Temple's inequality for a three-term power-law potential in two dimensions

(a) A particle in two dimensions has H = −∇² + V with V = r³/2 + r²/2 − 6/r (ħ²/2m = 1). E₀ is its lowest energy. Enclose E₀ from the mean and variance of H in simple states, with a proved bound on the next level.
(b) As in (a), with V = 2r³ + r²/2 − 6/r.
(c) As in (a), with V = 9r³ + r²/2 − 6/r.

Bounds are rounded outwards (lower ones down, upper ones up), and ρ is rounded down. Gaps and percentages come from the rounded numbers as printed.

(a) The ground state has no node, so work among radial states. Here ∇²ψ = ψ″ + ψ′/r, with weight r.

Let E₁ be the next level in this sector. The Coulomb potential V₀ = −7/r has levels eₙ = −49/(2n + 1)². Since
  r(V − V₀ − 5/3) = r⁴/2 + r³/2 − 5r/3 + 1 = (r − 3/4)²(r²/2 + 5r/4 + 51/32) + r/48 + 53/512 ≥ 0
min–max gives E₁ ≥ −49/9 + 5/3 = −34/9.

If E₁ ≥ ρ, then (H − E₀)(H − ρ) ≥ 0, so a state of mean energy η < ρ and variance σ² gives Temple's bounds η − σ²/(ρ − η) ≤ E₀ ≤ η. Take ρ = −34/9.

For ψ = φ = e^(−6r), (H + 36)ψ = (r³/2 + r²/2)φ. Averaging over the normalized φ², ⟨rⁿ⁺¹⟩/⟨rⁿ⟩ = (n + 2)/12, so ⟨r²⟩ = 1/24, ⟨r³⟩ = 1/72, ⟨r⁴⟩ = 5/864, ⟨r⁵⟩ = 5/1728 and ⟨r⁶⟩ = 35/20736. Then
  (ψ, (H + 36)ψ) = ⟨r³/2 + r²/2⟩ = 1/144 + 1/48 = 1/36
  ‖(H + 36)ψ‖² = ⟨r⁶/4 + r⁵/2 + r⁴/4⟩ = 35/82944 + 5/3456 + 5/3456 = 275/82944
so η = −36 + 1/36 = −1295/36 and σ² = 275/82944 − (1/36)² = 211/82944. Thus E₀ ≥ −1295/36 − (211/82944)/(−34/9 + 1295/36) > −35.972302.

So −35.972302 ≤ E₀ ≤ −35.972222, a gap of 0.00022% of the kinetic energy (36.1). Numerically (uncertified) E₀ ≈ −35.9722917. On the same scale the lower bound misses it by under 0.0001%, and the upper by 0.00019%. Weinstein's η − σ, which is first order in σ, gives only E₀ ≥ −36.022660 for this state.

(b) The Coulomb potential V₀ = −7/r has levels eₙ = −49/(2n + 1)². Since
  r(V − V₀ − 11/8) = 2r⁴ + r³/2 − 11r/8 + 1 = (r − 1/2)²(2r² + 5r/2 + 2) + 1/2 ≥ 0
min–max gives E₁ ≥ −49/9 + 11/8 = −293/72.

Take ρ = −5.

For ψ = φ = e^(−6r), (H + 36)ψ = (2r³ + r²/2)φ. Averaging over the normalized φ², ⟨rⁿ⁺¹⟩/⟨rⁿ⟩ = (n + 2)/12, so ⟨r²⟩ = 1/24, ⟨r³⟩ = 1/72, ⟨r⁴⟩ = 5/864, ⟨r⁵⟩ = 5/1728 and ⟨r⁶⟩ = 35/20736. Then
  (ψ, (H + 36)ψ) = ⟨2r³ + r²/2⟩ = 1/36 + 1/48 = 7/144
  ‖(H + 36)ψ‖² = ⟨4r⁶ + 2r⁵ + r⁴/4⟩ = 35/5184 + 5/864 + 5/3456 = 145/10368
so η = −36 + 7/144 = −5177/144 and σ² = 145/10368 − (7/144)² = 241/20736. Thus E₀ ≥ −5177/144 − (241/20736)/(−5 + 5177/144) > −35.95177.

So −35.95177 ≤ E₀ ≤ −35.95138, a gap of 0.0011% of the kinetic energy (36.1). Numerically (uncertified) E₀ ≈ −35.951710. On the same scale the lower bound misses it by 0.00017%, and the upper by 0.00091%. Weinstein's η − σ, which is first order in σ, gives only E₀ ≥ −36.05920 for this state.

(c) The Coulomb potential V₀ = −8/r has levels eₙ = −64/(2n + 1)². Since
  r(V − V₀ − 39/8) = 9r⁴ + r³/2 − 39r/8 + 2 = (r − 1/2)²(9r² + 19r/2 + 29/4) + 3/16 ≥ 0
min–max gives E₁ ≥ −64/9 + 39/8 = −161/72.

Take ρ = −3.

For ψ = φ = e^(−6r), (H + 36)ψ = (9r³ + r²/2)φ. Averaging over the normalized φ², ⟨rⁿ⁺¹⟩/⟨rⁿ⟩ = (n + 2)/12, so ⟨r²⟩ = 1/24, ⟨r³⟩ = 1/72, ⟨r⁴⟩ = 5/864, ⟨r⁵⟩ = 5/1728 and ⟨r⁶⟩ = 35/20736. Then
  (ψ, (H + 36)ψ) = ⟨9r³ + r²/2⟩ = 1/8 + 1/48 = 7/48
  ‖(H + 36)ψ‖² = ⟨81r⁶ + 9r⁵ + r⁴/4⟩ = 35/256 + 5/192 + 5/3456 = 1135/6912
so η = −36 + 7/48 = −1721/48 and σ² = 1135/6912 − (7/48)² = 247/1728. Thus E₀ ≥ −1721/48 − (247/1728)/(−3 + 1721/48) > −35.8586.

So −35.8586 ≤ E₀ ≤ −35.8541, a gap of 0.012% of the kinetic energy (36.4). Numerically (uncertified) E₀ ≈ −35.85785. On the same scale the lower bound misses it by 0.0021%, and the upper by 0.010%. Weinstein's η − σ, which is first order in σ, gives only E₀ ≥ −36.2323 for this state.